Local energies of the spin-1 Heisenberg two-leg ladder with single-ion anisotropy

Each cell n ∈ ℤ has spins aₙ and bₙ of length 1 (ħ = 1), and

H = Σₙ [aₙ·aₙ₊₁ + bₙ·bₙ₊₁ − aₙ·bₙ + (aᶻₙ)² + (bᶻₙ)²].

Bound the ground-state energy per cell, e, by Barta's inequality with Jastrow functions.

Bounds are rounded outwards (lower ones down, upper ones and ⟨H⟩ up), but values after ≈ are rounded to the nearest. Gaps come from the printed bounds.

Turning a₁, b₁, a₃, b₃, … by π about z leaves no positive off-diagonal element. The ground state is then nonnegative, so for any ψ > 0, e is an average of the local energy Hψ/ψ per cell over configurations, and at least its minimum. For spins of length s and z component m, put ψ = φ Π √binomial(2s, s + m). A step from m to m ± 1 then contributes s ∓ m in place of a square root. A pattern lists the sites in the order a₁, b₁, a₂, … and repeats. In patterns, +, 0 and − are m = 1, 0 and −1.

For φ = 1 the local energy is 3 on ++, 0 on +0, −3 on 00, 0.5 on +++0, −3.5 on ++0−, −5 on ++−− and −4 on +0−0, and a search of all patterns finds nothing lower than −5.

For φ = Πₙ u^((aᶻₙ)² + (bᶻₙ)²), lowering aᶻₙ and raising aᶻₙ₊₁ multiplies φ by u^(−2aᶻₙ + 2aᶻₙ₊₁ + 2); lowering bᶻₙ and raising bᶻₙ₊₁, by u^(−2bᶻₙ + 2bᶻₙ₊₁ + 2); lowering aᶻₙ and raising bᶻₙ, by u^(−2aᶻₙ + 2bᶻₙ + 2) (with the values before the move).

pattern | local energy | at u = 8/7
++ | 3 | 3.0000
+0 | 1 − u² | −0.3061
+− | 5 − 2u⁻² | 3.4688
00 | −3u² | −3.9184
++−− | −1 − 4u⁻² | −4.0625
+0−0 | −1 − 2u⁻² − u² | −3.8374

Each piece of the local energy depends on at most three consecutive spins, so a configuration is a path through overlapping words, and the lowest is a cycle. The table shows a few, including the lowest from a search of them all, the pattern ++−−, so e ≥ −4.0625.

For φ = Πₙ u^((aᶻₙ)² + (bᶻₙ)²) v^(aᶻₙbᶻₙ) w^(bᶻₙaᶻₙ₊₁), lowering aᶻₙ and raising aᶻₙ₊₁ multiplies φ by u^(−2aᶻₙ + 2aᶻₙ₊₁ + 2) v^(−bᶻₙ + bᶻₙ₊₁) w^(−bᶻₙ₋₁ + bᶻₙ); lowering bᶻₙ and raising bᶻₙ₊₁, by u^(−2bᶻₙ + 2bᶻₙ₊₁ + 2) v^(−aᶻₙ + aᶻₙ₊₁) w^(−aᶻₙ₊₁ + aᶻₙ₊₂); lowering aᶻₙ and raising bᶻₙ, by u^(−2aᶻₙ + 2bᶻₙ + 2) v^(aᶻₙ − bᶻₙ − 1) w^(−bᶻₙ₋₁ + aᶻₙ₊₁).

pattern | local energy | at u = 15/13, v = 14/11, w = 6/5
++ | 3 | 3.0000
+0 | 2 − w − u² | −0.5314
+− | 5 − 2u⁻²vw² | 2.2468
00 | −u²v⁻¹ − 2u² | −3.7088
++−− | −1 − 4u⁻²v⁻²w² | −3.6709
+0−0 | −2u⁻² − w⁻¹ − 0.5(u²v⁻²w² + u²v²w⁻²) | −3.6761
+−−+ | 1 − 2u⁻²vw⁻² − 4u⁻²v²w⁻² | −3.7074

With words of five spins, the search finds no cycle below the pattern 00, so e ≥ −675/182 ≈ −3.7088.

For φ = Πₙ u^((aᶻₙ)² + (bᶻₙ)²) v^(aᶻₙbᶻₙ) w^(aᶻₙaᶻₙ₊₁ + bᶻₙbᶻₙ₊₁) t^(bᶻₙaᶻₙ₊₁), lowering aᶻₙ and raising aᶻₙ₊₁ multiplies φ by u^(−2aᶻₙ + 2aᶻₙ₊₁ + 2) v^(−bᶻₙ + bᶻₙ₊₁) w^(−aᶻₙ₋₁ + aᶻₙ − aᶻₙ₊₁ + aᶻₙ₊₂ − 1) t^(−bᶻₙ₋₁ + bᶻₙ); lowering bᶻₙ and raising bᶻₙ₊₁, by u^(−2bᶻₙ + 2bᶻₙ₊₁ + 2) v^(−aᶻₙ + aᶻₙ₊₁) w^(−bᶻₙ₋₁ + bᶻₙ − bᶻₙ₊₁ + bᶻₙ₊₂ − 1) t^(−aᶻₙ₊₁ + aᶻₙ₊₂); lowering aᶻₙ and raising bᶻₙ, by u^(−2aᶻₙ + 2bᶻₙ + 2) v^(aᶻₙ − bᶻₙ − 1) w^(−aᶻₙ₋₁ + bᶻₙ₋₁ − aᶻₙ₊₁ + bᶻₙ₊₁) t^(−bᶻₙ₋₁ + aᶻₙ₊₁).

pattern | local energy | at u = 10/11, v = 25/24, w = 17/22, t = 24/25
++ | 3 | 3.0000
+0 | 2 − w⁻²t − u²w⁻¹ | −0.6773
+− | 5 − 2u⁻²vw⁻⁴t² | −1.5160
00 | −u²v⁻¹ − 2u²w⁻¹ | −2.93243
++−− | −1 − 4u⁻²v⁻²w³t² | −2.8967
+00−−+ | 1 − (4/3)u⁻²vwt⁻² − (2/3)(u⁻²vw²t⁻² + v⁻¹t⁻¹ + wt⁻¹ + v²t⁻¹) | −2.9103
+0+−−0−+ | 1.5 − u⁻²vw⁻¹t⁻¹ − u⁻²vt⁻¹ − 0.5(w⁻¹t⁻² + v²w⁻¹) | −2.9162
+−+−−+−+ | 3 − 2(u⁻²v + u⁻²v²w⁻¹) | −2.9190

With words of seven spins, the search finds no cycle below the pattern 00, so e ≥ −2.9325.

A matrix-product state of bond dimension 32 gives e ≤ −2.509. Each row below optimizes one factor for every product of z components of its type and of even degree. Distances count places in the order above. The factors printed above were simplified, so a row of the same type can do better. A gap is the distance to −2.509 as a fraction of that bound's depth below the infinite-temperature energy of 4/3.

products | factors | e ≥ | gap | some lowest patterns | ⟨H⟩ in ψ | time
one site | 2 | −4.00001 | 39% | 00, ++−− | −1.795 | 0.01 s
pairs, distance ≤ 1 | 4 | −3.690 | 31% | 00, ++−−, +−−+ | −1.527 | 0.02 s
pairs, distance ≤ 2 | 6 | −2.919 | 11% | 00, ++−−, +00−−+ | −2.358 | 0.07 s
pairs, distance ≤ 3 | 8 | −2.804 | 7.7% | 00, ++−−, +−−+ | −2.396 | 0.5 s
degree ≤ 4, distance ≤ 1 | 6 | −3.679 | 30% | 00, ++−−, +0−0 | −1.527 | 0.03 s
degree ≤ 4, distance ≤ 2 | 16 | −2.830 | 8.4% | 00, ++−−, +000−0 | −2.362 | 0.2 s

So local energies and that state give −2.804 ≤ e ≤ −2.509. The lower bound comes from the optimized factors of the row “pairs, distance ≤ 3”, by a separate certificate that is not printed. For comparison, locally translation-invariant density matrices on six spins give e ≥ −2.660 (1 s), a gap of 0.151, which is 2.0 times narrower than the 0.295 of local energies. Altogether, with those density matrices, −2.660 ≤ e ≤ −2.509.